Barta bounds for the 1sσ level of MgH¹²⁺ at R = 0.4

An electron in ℝ³ has H = −½Δ − 12/r_A − 1/r_B in atomic units, with A and B fixed 0.4 apart. With ξ = (r_A+r_B)/0.4 and η = (r_B−r_A)/0.4, 1sσ is f(ξ)g(η), where f has no node and g has no node. We enclose its energy E without any integral.

Bounds are rounded outwards (lower ones down, upper ones up). Gaps come from the printed bounds.

The atomic ψ = exp(−12r_A) has Hψ/ψ = −72 − 1/r_B, which has no floor. With both cusps, exp(−12r_A − r_B) has Hψ/ψ = −145/2 − 12cos θ, where AB subtends θ at the electron, so −169/2 ≤ E ≤ −121/2.

For E = −(25/2)p², 2r_Ar_B(H−E) acts on fg as the sum of
X = −(ξ²−1)∂² − 2ξ∂ + p²(ξ²−1) − 5.2ξ and Y = −(1−η²)∂² + 2η∂ + p²(1−η²) − 4.4η.
X's lowest eigenvalue α and Y's lowest β grow with p and cancel at 1sσ, so α + β ≥ 0 at some p proves E ≥ −(25/2)p². By Barta's inequality they lie within the ranges of Xf/f and Yg/g for positive trial functions.

From below, take p = 2.46, t = (ξ−1)/(ξ+1) in [0,1), and f = (ξ+1)^(0.06) e^(−2.46ξ). Then Xf/f has the term (4.92×1.06 − 5.2)ξ ≥ 0.0152, and the rest is −0.3552 − 0.0036t, which runs from −0.3552 at t = 0 to −0.3588 at 1. Adding the ξ term's 0.0152, α ≥ −0.344.
Put g = exp(∫v dη) with v = 2.2 + 0.2η. Then Yg/g = 6.0516 − 4.4η − 6.0516η² − (1−η²)(5.04 + 0.88η + 0.04η²) + 2η(2.2 + 0.2η)
= 1.0116 − 0.88η − 0.6516η² + 0.88η³ + 0.04η⁴,
whose turning and end values are 0.4000 at η = −1, 1.2045 at −0.38, 0.3541 at 0.84 and 0.4000 at 1. So β ≥ 0.354, α + β ≥ 0.01, and E ≥ −(25/2)(2.46)² ≥ −75.7. Here and below, coefficients are shown rounded, but each step and value uses the exact ones.

From above, take p = 2.435, and f = (ξ+1)^(0.06) e^(−2.435ξ). Then Xf/f has the term (4.87×1.06 − 5.2)ξ ≤ −0.0378, and the rest is −0.3522 − 0.0036t, which runs from −0.3522 at t = 0 to −0.3558 at 1. Adding the ξ term's −0.0378, α ≤ −0.390.
Put g = exp(∫v dη) with v = 2.36 + 0.03η. Then Yg/g = 5.9292 − 4.4η − 5.9292η² − (1−η²)(5.5996 + 0.1416η + 0.0009η²) + 2η(2.36 + 0.03η)
= 0.3296 + 0.1784η − 0.2705η² + 0.1416η³ + 0.0009η⁴,
which runs from −0.2600 at η = −1 to 0.3800 at 1. So β ≤ 0.380, α + β ≤ −0.01, and E ≤ −(25/2)(2.435)² ≤ −74.11.

At p = 2.46, β's floor 0.354 becomes −4.00 without the coefficient 2.2 and 0.00 without the coefficient 0.2. Without (ξ+1)^(0.06), Xf/f would fall like −0.28ξ and give no bound.

Tuning p and the polynomials in the two exponents, of the listed degrees in t and η, gives these bounds on E. It starts from a fit to the finite-difference results below. The slack is how far the floors lie under α and β at the true p.
degrees | lower | upper | gap/(−E) | slack under α, β | time
0, 0 | −274 | −14 | 349% | 0.004, 5 | 3 ms
0, 1 | −84.6 | −74.3 | 14% | 0.004, 0.4 | 40 ms
1, 2 | −75.32 | −74.46 | 1.2% | 3×10⁻⁵, 0.05 | 0.1 s
1, 3 | −74.64 | −74.49 | 0.20% | 3×10⁻⁵, 0.009 | 0.1 s
2, 4 | −74.526 | −74.500 | 0.035% | <10⁻⁶, 0.001 | 0.1 s
3, 6 | −74.5051 | −74.5033 | 0.0024% | <10⁻⁶, 7×10⁻⁵ | 0.2 s
4, 8 | −74.503999 | −74.503921 | 0.00010% | <10⁻⁶, 2×10⁻⁶ | 0.3 s

Finite differences, uncertified, give E ≈ −74.5040 and α = −β ≈ −0.3826. At degree 2, the best Yg/g touches its floor at −1.00 (weight 0.08) and 0.83 (weight 0.92), the weights being the Lagrange multipliers of the search for the highest floor. As a distribution these have ⟨η⟩ = 0.68 and ⟨η²⟩ = 0.71, against the true 0.79 and 0.67.